Ge–H stretches of germanol with 3 quanta

In germanol (SMILES [OH][GeH3]), take 3 Ge–H bonds that share their Ge atom, namely those of the GeH₃ group, and no other motion. With Δrᵢ a bond's extension and Morse parameters a = (1.45, 1.46, 1.46) Å⁻¹, let xᵢ = aᵢΔrᵢ ∈ ℝ, pᵢ = −i∂/∂xᵢ and yᵢ = 1 − exp(−xᵢ). Masses, angles and B3LYP/def2-SVP force constants, rounded, give in cm⁻¹

H = 35.6p₁² + 36.1(p₂² + p₃²) − 0.35(p₁p₂ + p₁p₃) − 0.32p₂p₃ + 33100y₁² + 30800(y₂² + y₃²) + 230(y₁y₂ + y₁y₃) + 380y₂y₃.

With eigenvalues E₀ ≤ E₁ ≤ … counted by multiplicity, enclose the cluster E₁₀ to E₁₉, in which the bonds share 3 quanta. All claims are about this model, not about experiment.

Bounds, including derived ones and the highest Ritz value, are rounded outwards (lower ones down, upper ones up), and the fraction paid for each cross term is rounded up. Percentages come from the printed numbers.

Uncoupled, the Morse levels are 2171.046(v + ½) − 35.6(v + ½)² for bond 1 and 2108.914(v + ½) − 36.1(v + ½)² for bonds 2, 3. In products of those states the cluster's diagonal energies are 9254.4 for |300⟩; 9334.3 for |210⟩, |201⟩; 9270.3 for |120⟩, |102⟩; 9342.9 for |111⟩; 9062.3 for |030⟩, |003⟩; 9207.6 for |021⟩, |012⟩. Moving one quantum gives elements such as ⟨300|H|210⟩ = −2.1, ⟨210|H|201⟩ = 1.7, ⟨210|H|120⟩ = −2.5, ⟨210|H|111⟩ = −1.8 and ⟨120|H|111⟩ = 2.4; for harmonic bonds 1 and 2 with a single quantum it would be −0.175·29.84 + 115/29.84 = −1.4, where 29.84 is the geometric mean of √(33100/35.6) and √(30800/36.1). The eigenvalues of this block are the usual local-mode estimate, and are not bounds.

To count levels, pay for each cross term out of its two squares (2|ab| ≤ a² + b²). That leaves 0.99 of the pᵢ² terms and (0.992, 0.989, 0.989) of the yᵢ² terms, so H is at least a sum of Morse oscillators with levels 2151.505(v + ½) − 35.244(v + ½)² for bond 1 and 2086.771(v + ½) − 35.739(v + ½)² for bonds 2, 3. It gives E₁₀ ≥ 8967.2, which is 94.8 too low. But it has just 20 states with at most 3 quanta, and the lowest of the others, |004⟩, proves E₂₀ ≥ 10768.1.

That is 1424 above the highest Ritz value in those 20 products, 9344.09, so Temple's inequality, with that Ritz vector's variance, gives E₁₉ ≥ 9343.43. For the other levels it would divide by spacings inside the cluster. Lehmann's method needs only the outer gap: if (H − λ)(H − 10768.1) is negative on a j-dimensional space, then E_(20−j) > λ. The table gives the distance between Lehmann's and Ritz's bounds before rounding (but with their floating-point margins), for three levels and for the widest in the cluster, which is also given relative to the cluster's spread of 282.

quanta in the basis | functions | E₀ | E₁₀ | E₁₉ | widest | widest/spread | time
≤ 3 | 20 | 0.00017 | 0.50 | 0.64 | 0.94 | 0.33% | 50 ms
≤ 5 | 56 | 1.2×10⁻⁶ | 0.056 | 0.065 | 0.10 | 0.035% | 90 ms
≤ 7 | 120 | 1.4×10⁻⁷ | 0.00078 | 0.00067 | 0.0011 | 0.00039% | 200 ms
≤ 9 | 220 | 1.8×10⁻⁷ | 1.9×10⁻⁵ | 1.0×10⁻⁵ | 2.0×10⁻⁵ | 7.1×10⁻⁶% | 800 ms

The best enclosures are 3167.65902 ≤ E₀ ≤ 3167.65903 and the following. The last column is the Ritz state's weight on products with all quanta in one bond, uncertified.

level | enclosure | block's eigenvalue | which is | weight
E₁₀ | [9062.02534, 9062.02537] | 9062.249 | too high | 1.00
E₁₁ | [9062.02629, 9062.02632] | 9062.250 | too high | 1.00
E₁₂ | [9204.16563, 9204.16565] | 9204.353 | too high | 0.0004
E₁₃ | [9210.62809, 9210.62812] | 9210.889 | too high | 0.0004
E₁₄ | [9254.13454, 9254.13456] | 9254.326 | too high | 1.00
E₁₅ | [9269.93872, 9269.93874] | 9270.149 | too high | 0.0003
E₁₆ | [9269.95842, 9269.95844] | 9270.173 | too high | 0.0001
E₁₇ | [9332.49960, 9332.49962] | 9332.679 | too high | 3×10⁻⁹
E₁₈ | [9335.11534, 9335.11536] | 9335.354 | too high | 0.001
E₁₉ | [9343.84696, 9343.84698] | 9344.031 | too high | 0.0001

The same calculation encloses the lower clusters. The lowest 3 levels of a cluster span [64.824, 64.825] with 1 quantum, [72.857, 72.858] with 2 and [142.14, 142.15] with 3. So for these Ge–H bonds the span provably grows from 1 to 3 quanta.

Gaps and ratios use the printed bounds unless stated. Intermediate decimals and uncertified values are each rounded from full precision.